Ising model on the NbO net, with J₁, J₂, J₃, J₄ and J₄′

The infinite NbO net consists of the integer points (x, y, z) with one or two odd coordinates, with metric R² = x² + y² + z². Each site has a spin σ = ±1, and H = Σ J σᵢσⱼ, counting each pair once, with couplings labelled by symmetry class.

class | R² | example | pairs per site
1 | 1 | (1,0,0) to (1,1,0) | 2
2 | 2 | (1,0,0) to (0,1,0) | 4
3 | 3 | (1,1,0) to (0,0,1) | 4
4 | 4 | (0,1,0) to (2,1,0), a site at its midpoint | 2
4′ | 4 | (−1,0,0) to (1,0,0), no site at its midpoint | 1

Bound the ground-state energy per site, E₀, for (J₁, J₂, J₃, J₄, J₄′) = (3, 2, −1, 2, 1), (−5, 2, −3, 3, 5), (3, 2, 1, 1, 1), (10, 7, 2, −1, 3) and (10, 4, 1, 1, −2).

With spatial averages C = ⟨σᵢσⱼ⟩, the energy per site is E = 2J₁C₁ + 4J₂C₂ + 4J₃C₃ + 2J₄C₄ + J₄′C₄′. An inequality that holds in every state of a small cluster can be averaged over all the cluster's symmetry images. That makes it a linear constraint on these moments in any configuration, periodic or not. Below, a, b, c, … are the values on a cluster's sites, in order, and brackets give the classes of their pairs. Each step adds a constraint that the last optimum violates, and minimizes E again. The steps were picked from a wider search, with the final certificate known.

For (3, 2, −1, 2, 1), E = 6C₁ + 8C₂ − 4C₃ + 4C₄ + C₄′. Term by term, E ≥ −23 at the moments (C₁, C₂, C₃, C₄, C₄′) = (−1, −1, 1, −1, −1).
On the straight row a (0,1,0), b (1,1,0), c (2,1,0) [ab, bc in class 1; ac in 4], ⟨(a+b+c)²⟩ = 3 + 4C₁ + 2C₄ ≥ 1, as the sum is odd, so L₁ = 1 + 2C₁ + C₄ ≥ 0. It was −2 at the last optimum; now linear programming gives E ≥ −17 at (0, −1, 1, −1, −1).
On the equilateral triangle a (1,0,0), b (0,1,0), c (0,0,1) [all pairs in class 2], (a+b+c)² ≥ 1 gives L₂ = 1 + 3C₂ ≥ 0. It was −2; now E ≥ −35/3 at (0, −1/3, 1, −1, −1).
On (−1,0,0), (1,0,0), (0,1,1) [ac, bc in 3; ab in 4′], (a+b−c)² ≥ 1 gives L₃ = 1 − 2C₃ + C₄′ ≥ 0. It was −2; now E ≥ −29/3 at (0, −1/3, 1, −1, 1).
On (0,1,0), (2,1,0), (1,0,1) [ac, bc in 3; ab in 4], (a+b−c)² ≥ 1 gives L₄ = 1 − 2C₃ + C₄ ≥ 0. It was −2; now E ≥ −23/3 at (−1, −1/3, 1, 1, 1).
On the centred square a (1,0,0), b (0,1,0), c (1,1,0), d (2,1,0), e (1,2,0) [ac, bc, cd, ce in 1; ab, ad, be, de in 2; ae, bd in 4], ⟨(a+b+c+d+e)²⟩ = 5 + 8C₁ + 8C₂ + 4C₄ ≥ 1, so L₅ = 1 + 2C₁ + 2C₂ + C₄ ≥ 0. It was −2/3; now E ≥ −17/3 at (−2/3, −1/3, 1, 1, 1).
The certificate is E + 17/3 = (2/3)L₂ + L₃ + L₄ + 3L₅, in which no term is negative. From above, a search of periodic cells suggests σ = −1 only at (1,0,0), (0,1,0), (1,0,1), (0,1,1), (0,1,2), (1,0,3), with periods (2,2,0), (2,0,2), (0,2,2) (12-site cell). Per cell 16 of 24, 32 of 48, 8 of 48, 8 of 24 and 4 of 12 pairs are antiparallel, and the moments are (−1/3, −1/3, 2/3, 1/3, 1/3), so E₀ = −17/3.
Relative to the ordering energy (a uniformly random configuration’s energy minus this one’s), 17/3, the gap went 306%, 200%, 106%, 71%, 35%, 0, and dropping one constraint reopens it to 24% (L₂), 35% (L₃), 35% (L₄) or 35% (L₅). The simpler choice of σ = −1 only at (0,1,0), (1,1,0), (0,0,1), with periods (1,1,1), (1,−1,1), (2,0,−2) (6-site cell) has moments (−1/3, −1/3, 2/3, 1/3, 1), so the certificate's nonzero term is L₃ = 2/3, and it lies 2/3 above the lower bound.

For (−5, 2, −3, 3, 5), E = −10C₁ + 8C₂ − 12C₃ + 6C₄ + 5C₄′. With L₁ to L₅, E ≥ −71/3 at (1, −1/3, 0, −1, −1).
On the sites of L₁, (a−b+c)² ≥ 1 gives L₆ = 1 − 2C₁ + C₄ ≥ 0. It was −2; now E ≥ −41/3 at (1, −1/3, 1, 1, 1).
On the sites of L₅, ⟨(a+b−c+d+e)²⟩ = 5 − 8C₁ + 8C₂ + 4C₄ ≥ 1, so L₇ = 1 − 2C₁ + 2C₂ + C₄ ≥ 0. It was −2/3; now E ≥ −11 at (1, 0, 1, 1, 1).
The certificate is E + 11 = 5L₃ + L₄ + L₆ + 4L₇. Take σ = −1 only at (1,0,0), (1,1,0), (0,0,1), (0,1,2), (1,0,3), (0,1,3), with periods (2,2,0), (2,0,2), (0,2,2) (12-site cell). Per cell 12 of 24, 24 of 48, 24 of 48, 24 of 24 and 12 of 12 pairs are antiparallel, and the moments are (0, 0, 0, −1, −1), so E₀ = −11.
Relative to the ordering energy, 11, the gap went 115%, 24%, 0, and dropping one constraint reopens it to 91% (L₃), 18% (L₄), 18% (L₆) or 24% (L₇). The simpler choice of σ = +1 everywhere has moments (1, 1, 1, 1, 1), so the certificate's nonzero term is L₇ = 2, and it lies 4·2 = 8 above the lower bound.

For (3, 2, 1, 1, 1), E = 6C₁ + 8C₂ + 4C₃ + 2C₄ + C₄′. With L₁ to L₇, E ≥ −29/3 at (−2/3, −1/3, −1, 1, −1).
On a (1,0,−1), b (0,−1,0), c (1,0,0), d (0,1,0), e (1,0,1) [ac, ce in 1; bc, cd in 2; ab, ad, be, de in 3; ae in 4; bd in 4′], ⟨(a+b+c+d+e)²⟩ = 5 + 4C₁ + 4C₂ + 8C₃ + 2C₄ + 2C₄′ ≥ 1, so L₈ = 2 + 2C₁ + 2C₂ + 4C₃ + C₄ + C₄′ ≥ 0. It was −4; now E ≥ −17/3 at (−2/3, −1/3, −1/2, 1, 1).
On a (0,0,−1), b (1,0,−1), c (0,−1,0), d (1,−1,0), e (−1,0,0), f (1,0,0), g (0,1,0), k (1,1,0), l (0,0,1), m (1,0,1) [ab, bf, cd, df, fk, fm, gk, lm in 1; ac, ae, af, ag, bd, bk, ce, cf, cl, dm, eg, el, fg, fl, gl, km in 2; ad, ak, bc, bg, cm, dl, gm, kl in 3; bm, dk in 4; al, cg, ef in 4′; am, be, bl, ck, de, dg, ek, em in a further class 5, with R² = 5], ⟨(a+b+c+d−e+2f+g+k+l+m)²⟩ = 13 + 24C₁ + 24C₂ + 16C₃ + 4C₄ ≥ 1, so L₉ = 3 + 6C₁ + 6C₂ + 4C₃ + C₄ ≥ 0. It was −4; now E ≥ −14/3 at (−1/6, −1/3, 0, 0, −1).
On a (0,−1,0), b (−1,0,0), c (1,0,0), d (0,1,0), e (0,0,1) [ab, ac, ae, bd, be, cd, ce, de in 2; ad, bc in 4′], ⟨(a+b+c+d+e)²⟩ = 5 + 16C₂ + 4C₄′ ≥ 1, so L₁₀ = 1 + 4C₂ + C₄′ ≥ 0. It was −4/3; now E ≥ −4 at (−1/2, 0, 0, 0, −1).
The certificate is E + 4 = L₅ + (1/2)L₈ + (1/2)L₉ + (1/2)L₁₀. Take σ = −1 only at (3,0,0), (0,1,0), (2,1,0), (1,2,0), (1,3,0), (0,0,1), (1,0,1), (2,1,1), (0,2,1), (1,1,2), (1,0,3), (0,1,3), with periods (2,2,2), (2,−2,2), (−2,2,2) (24-site cell). Per cell 36 of 48, 48 of 96, 48 of 96, 24 of 48 and 24 of 24 pairs are antiparallel, which matches the optimum, so E₀ = −4.
Relative to the ordering energy, 4, the gap went 142%, 42%, 17%, 0, and dropping one constraint reopens it to 10% (L₅), 25% (L₈), 42% (L₉) or 17% (L₁₀). For general couplings the multipliers are 2J₁ − 2J₂ − 2J₃ − 2J₄ + 2J₄′ on L₁, 2J₂ + J₃ + 4J₄ − 2J₁ − 2J₄′ on L₅, (2J₃ + 2J₄ − J₁)/2 on L₈, (J₁ − 2J₄)/2 on L₉ and (J₁ − 2J₃ − 2J₄ + 2J₄′)/2 on L₁₀. Varying J₄′ alone, the proof holds for 1 ≤ J₄′ ≤ 3/2.

For (10, 7, 2, −1, 3), E = 20C₁ + 28C₂ + 8C₃ − 2C₄ + 3C₄′. With L₁ to L₁₀, E ≥ −20 at (−3/4, −1/4, 1/2, 1, 0).
On (1,0,0), (0,1,0), (1,1,0) [ac, bc in 1; ab in 2], (a+b+c)² ≥ 1 gives L₁₁ = 1 + 2C₁ + C₂ ≥ 0. It was −3/4; now E ≥ −17 at (−1/2, 0, −1/4, 1, −1).
On the sites of L₃, (a+b+c)² ≥ 1 gives L₁₂ = 1 + 2C₃ + C₄′ ≥ 0. It was −1/2, but (−5/11, −1/11, −2/11, 1, −7/11) still reaches −17.
On a (1,0,0), b (0,1,0), c (1,1,0), d (0,0,1), e (1,0,1) [ac, ae, bc, de in 1; ab, ad, bd, ce in 2; be, cd in 3], ⟨(a+b+c+d+e)²⟩ = 5 + 8C₁ + 8C₂ + 4C₃ ≥ 1, so L₁₃ = 1 + 2C₁ + 2C₂ + C₃ ≥ 0. It was −3/11; now E ≥ −15 at (−1/2, 0, 0, 1, −1).
On the rectangle a (1,1,0), b (−1,1,0), c (−1,0,0), d (1,0,0) [bc, da in 1; ab in 4; cd in 4′], one of a = b, b ≠ c, c ≠ d, d ≠ a must fail. Their failure rates obey (1 − C₄)/2 + 2(1 + C₁)/2 + (1 + C₄′)/2 ≥ 1, or L₁₄ = 2 + 2C₁ − C₄ + C₄′ ≥ 0. It was −1; now E ≥ −73/5 at (−2/5, −1/5, 1/5, 1, −1/5).
On a (−1,0,0), b (1,0,0), c (−1,1,0), d (0,1,0), e (1,1,0), f (0,0,1), g (1,0,1), k (0,1,1), add these lines, whose means follow the arrows:
  2be + ac + bg + de + dk + fg + fk → 8C₁
  ad + af + bd + bf + df + eg + ek + gk → 8C₂
  ak + bk + dg + ef → 4C₃
  −2ce → −2C₄
  ab → C₄′
  ag − bc → 0, in class 5
Over 2⁸ states the least sum is −5, so L₁₅ = 5 + 8C₁ + 8C₂ + 4C₃ − 2C₄ + C₄′ ≥ 0. It was −6/5; now E ≥ −41/3 at (−1/3, −1/3, 1/3, 2/3, 1/3).
The certificate is E + 41/3 = (2/3)L₂ + 2L₁₀ + 2L₁₁ + 4L₁₃ + L₁₅. Take σ = −1 only at (1,0,0), (1,1,0), (0,0,1), (1,0,2), (1,1,2), (0,1,3), with periods (0,2,0), (2,0,2), (2,0,−2) (12-site cell). Per cell 16 of 24, 32 of 48, 16 of 48, 4 of 24 and 4 of 12 pairs are antiparallel, which matches the optimum, so E₀ = −41/3.
Relative to the ordering energy, 41/3, the gap went 46%, 24%, 24%, 9.8%, 6.8%, 0, and dropping one constraint reopens it to 2.4% (L₂), 15% (L₁₀), 4.9% (L₁₁), 4.9% (L₁₃) or 6.8% (L₁₅). For general couplings the multipliers are (4J₂ − J₁ − 4J₃ − 4J₄ − 4J₄′)/3 on L₂, J₄ + J₄′ on L₁₀, J₁ − 4J₃ on L₁₁, 4J₃ + 4J₄ on L₁₃ and −J₄ on L₁₅. Varying J₃ alone, the proof holds for 1 ≤ J₃ ≤ 5/2. Above 5/2 the structure is beaten by σ = −1 only at (3,0,0), (0,1,0), (2,1,0), (1,2,0), (1,3,0), (0,0,1), (1,0,1), (2,1,1), (0,2,1), (1,1,2), (1,0,3), (0,1,3), with periods (2,2,2), (2,−2,2), (−2,2,2) (24-site cell), with moments (−1/2, 0, 0, 0, −1).

For (10, 4, 1, 1, −2), E = 20C₁ + 16C₂ + 4C₃ + 2C₄ − 2C₄′. With L₁ to L₁₅, E ≥ −12 at (−1/2, 0, 0, 0, 1).
On a (0,−1,0), b (1,−1,0), c (2,−1,0), d (1,0,0), e (0,1,0), f (1,1,0), g (2,1,0), k (0,−1,1), l (2,−1,1), m (0,0,1), o (1,0,1), p (2,0,1), r (0,1,1), s (2,1,1), add:
  4(bd + df + do + mo + op) + 3(ab + bc + ef + fg + km + lp + mr + ps) + 2(ak + cl + er + gs) → 52C₁
  2(ad + bo + cd + de + dg + dm + dp + fo + ko + lo + or + os) + am + bk + bl + cp + em + fr + fs + gp → 32C₂
  ao + co + dk + dl + dr + ds + eo + go → 8C₃
  2(bf + mp) + ac + eg + kr + ls → 8C₄
  −2(ae + cg + kl + rs) → −8C₄′
Over 2¹⁴ states the least sum is −28, so L₁₆ = 7 + 13C₁ + 8C₂ + 2C₃ + 2C₄ − 2C₄′ ≥ 0. It was −3/2; now E ≥ −34/3 at (−1/3, −1/3, 1/3, 1/3, 2/3).
The certificate is E + 34/3 = (5/6)L₂ + (3/2)L₁₁ + 2L₁₃ + L₁₆. Take σ = −1 only at (0,1,0), (1,1,0), (0,0,1), (1,0,2), (1,1,2), (0,0,3), with periods (2,0,0), (0,2,0), (0,0,4) (12-site cell). Per cell 16 of 24, 32 of 48, 16 of 48, 4 of 24 and 0 of 12 pairs are antiparallel, and the moments are (−1/3, −1/3, 1/3, 2/3, 1), so E₀ = −34/3.
Relative to the ordering energy, 34/3, the gap went 5.9%, 0, and dropping one constraint reopens it to 3.7% (L₂), 3.9% (L₁₁), 3.3% (L₁₃) or 5.9% (L₁₆). The simpler choice of σ = −1 only at (0,1,0), (1,1,0), (0,0,1), with periods (1,1,1), (1,−1,1), (2,0,−2) (6-site cell) has moments (−1/3, −1/3, 2/3, 1/3, 1), so the certificate's nonzero term is L₁₃ = 1/3, and it lies 2·(1/3) = 2/3 above the lower bound.

The searches whose results were kept took 2 s.